Local energies for Rydberg atoms with blockade on a graph of six sites and eight bonds

The bonds ⟨ij⟩ are 1–2, 2–3, 2–4, 2–5, 2–6, 3–6, 4–5, 5–6. Each atom is 0 or 1 (excited, at energy δ), and bonded atoms are never both excited. Each allowed flip has amplitude −g. Enclose the lowest eigenvalue E₀ for
  (a) g = 3; δ = −4
  (b) g = 1; δ = −4 on sites 3, 4 and 0 elsewhere

Bounds are rounded outwards (lower ones down, upper ones up). Percentages come from the rounded numbers as printed.

(a) No off-diagonal element is positive, so by Perron–Frobenius some ground state is nonnegative and has every symmetry. Up to the site permutation (3 4)(5 6), the amplitudes (with their weights) are ψ₁ on 000000 (1), ψ₂ on 100000 (1), ψ₃ on 010000 (1), ψ₄ on 001000 (2), ψ₅ on 000010 (2), ψ₆ on 101000 (2), ψ₇ on 100010 (2), ψ₈ on 001100 (1), ψ₉ on 001010 (2), ψ₁₀ on 101100 (1), ψ₁₁ on 101010 (2). The weight w counts the configurations that share an amplitude. H is symmetric for the squared norm Σ wψ², and ⟨H⟩ = Σ wψ(Hψ)/Σ wψ². On the amplitudes, H acts as
  (Hψ)₁ = −3ψ₂ − 3ψ₃ − 6ψ₄ − 6ψ₅
  (Hψ)₂ = −3ψ₁ − 4ψ₂ − 6ψ₆ − 6ψ₇
  (Hψ)₃ = −3ψ₁ − 4ψ₃
  (Hψ)₄ = −3ψ₁ − 4ψ₄ − 3ψ₆ − 3ψ₈ − 3ψ₉
  (Hψ)₅ = −3ψ₁ − 4ψ₅ − 3ψ₇ − 3ψ₉
  (Hψ)₆ = −3ψ₂ − 3ψ₄ − 8ψ₆ − 3ψ₁₀ − 3ψ₁₁
  (Hψ)₇ = −3ψ₂ − 3ψ₅ − 8ψ₇ − 3ψ₁₁
  (Hψ)₈ = −6ψ₄ − 8ψ₈ − 3ψ₁₀
  (Hψ)₉ = −3ψ₄ − 3ψ₅ − 8ψ₉ − 3ψ₁₁
  (Hψ)₁₀ = −6ψ₆ − 3ψ₈ − 12ψ₁₀
  (Hψ)₁₁ = −3ψ₆ − 3ψ₇ − 3ψ₉ − 12ψ₁₁
The row sums are −18, −19, −7, −16, −13, −20, −17, −17, −17, −21, −21, so E₀ ≥ −21 (Gershgorin).

For any positive ψ, the lowest level is a weighted average of the entry-by-entry ratios Hψ/ψ, as the overlap of ψ with that nonnegative ground state shows. So the least ratio is a lower bound (Barta), while ⟨H⟩ is an upper bound. ψ = (3, 4, 1, 3, 2, 5, 3, 4, 3, 6, 5) gives Hψ = (−45, −73, −13, −57, −35, −94, −57, −68, −54, −114, −93), with ratios −15, −18.25, −13, −19, −17.5, −18.8, −19, −17, −18, −19, −18.6. The least gives E₀ ≥ −19, and ⟨H⟩ = (−135 − 292 − 13 − 342 − 140 − 940 − 342 − 272 − 324 − 684 − 930)/(9 + 16 + 1 + 18 + 8 + 50 + 18 + 16 + 18 + 36 + 50) = −2207/120 ≤ −18.3916.

ψ = (5, 9, 2, 6, 4, 11, 7, 7, 6, 13, 11) gives Hψ = (−93, −159, −23, −111, −70, −205, −128, −131, −111, −243, −204), with ratios of about −18.6, −17.67, −11.5, −18.5, −17.5, −18.64, −18.29, −18.71, −18.5, −18.69, −18.55. The least gives E₀ ≥ −131/7 ≥ −18.7143, and ⟨H⟩ = (−465 − 1431 − 46 − 1332 − 560 − 4510 − 1792 − 917 − 1332 − 3159 − 4488)/(25 + 81 + 4 + 72 + 32 + 242 + 98 + 49 + 72 + 169 + 242) ≤ −18.4456.

Hence −18.7143 ≤ E₀ ≤ −18.4456, a gap of 4.2% of the trial energy's depth below the best unsymmetrized configuration (at −12). Numerically (uncertified) E₀ ≈ −18.4714, so the lower bound has 90% of the slack.

(b) Now
  (Hψ)₁ = −ψ₂ − ψ₃ − 2ψ₄ − 2ψ₅
  (Hψ)₂ = −ψ₁ − 2ψ₆ − 2ψ₇
  (Hψ)₃ = −ψ₁
  (Hψ)₄ = −ψ₁ − 4ψ₄ − ψ₆ − ψ₈ − ψ₉
  (Hψ)₅ = −ψ₁ − ψ₇ − ψ₉
  (Hψ)₆ = −ψ₂ − ψ₄ − 4ψ₆ − ψ₁₀ − ψ₁₁
  (Hψ)₇ = −ψ₂ − ψ₅ − ψ₁₁
  (Hψ)₈ = −2ψ₄ − 8ψ₈ − ψ₁₀
  (Hψ)₉ = −ψ₄ − ψ₅ − 4ψ₉ − ψ₁₁
  (Hψ)₁₀ = −2ψ₆ − ψ₈ − 8ψ₁₀
  (Hψ)₁₁ = −ψ₆ − ψ₇ − ψ₉ − 4ψ₁₁
The row sums are −6, −5, −1, −8, −3, −8, −3, −11, −7, −11, −7, so E₀ ≥ −11.

ψ = (1, 1, 1, 2, 1, 2, 1, 6, 1, 6, 1) gives Hψ = (−8, −7, −1, −18, −3, −18, −3, −58, −8, −58, −8), with ratios of about −8, −7, −1, −9, −3, −9, −3, −9.67, −8, −9.67, −8. The least gives E₀ ≥ −29/3 ≥ −9.6667, and ⟨H⟩ = (−8 − 7 − 1 − 72 − 6 − 72 − 6 − 348 − 16 − 348 − 16)/(1 + 1 + 1 + 8 + 2 + 8 + 2 + 36 + 2 + 36 + 2) = −100/11 ≤ −9.0909.

ψ = (2, 2, 1, 5, 1, 5, 1, 18, 2, 18, 2) gives Hψ = (−15, −14, −2, −47, −5, −47, −5, −172, −16, −172, −16), with ratios of about −7.5, −7, −2, −9.4, −5, −9.4, −5, −9.56, −8, −9.56, −8. The least gives E₀ ≥ −86/9 ≥ −9.5556, and ⟨H⟩ = (−30 − 28 − 2 − 470 − 10 − 470 − 10 − 3096 − 64 − 3096 − 64)/(4 + 4 + 1 + 50 + 2 + 50 + 2 + 324 + 8 + 324 + 8) = −7340/777 ≤ −9.4465.

Hence −9.5556 ≤ E₀ ≤ −9.4465, a gap of 7.5% of the trial energy's depth below the best unsymmetrized configuration (at −8). Numerically E₀ ≈ −9.4984, so the lower bound has 52% of the slack.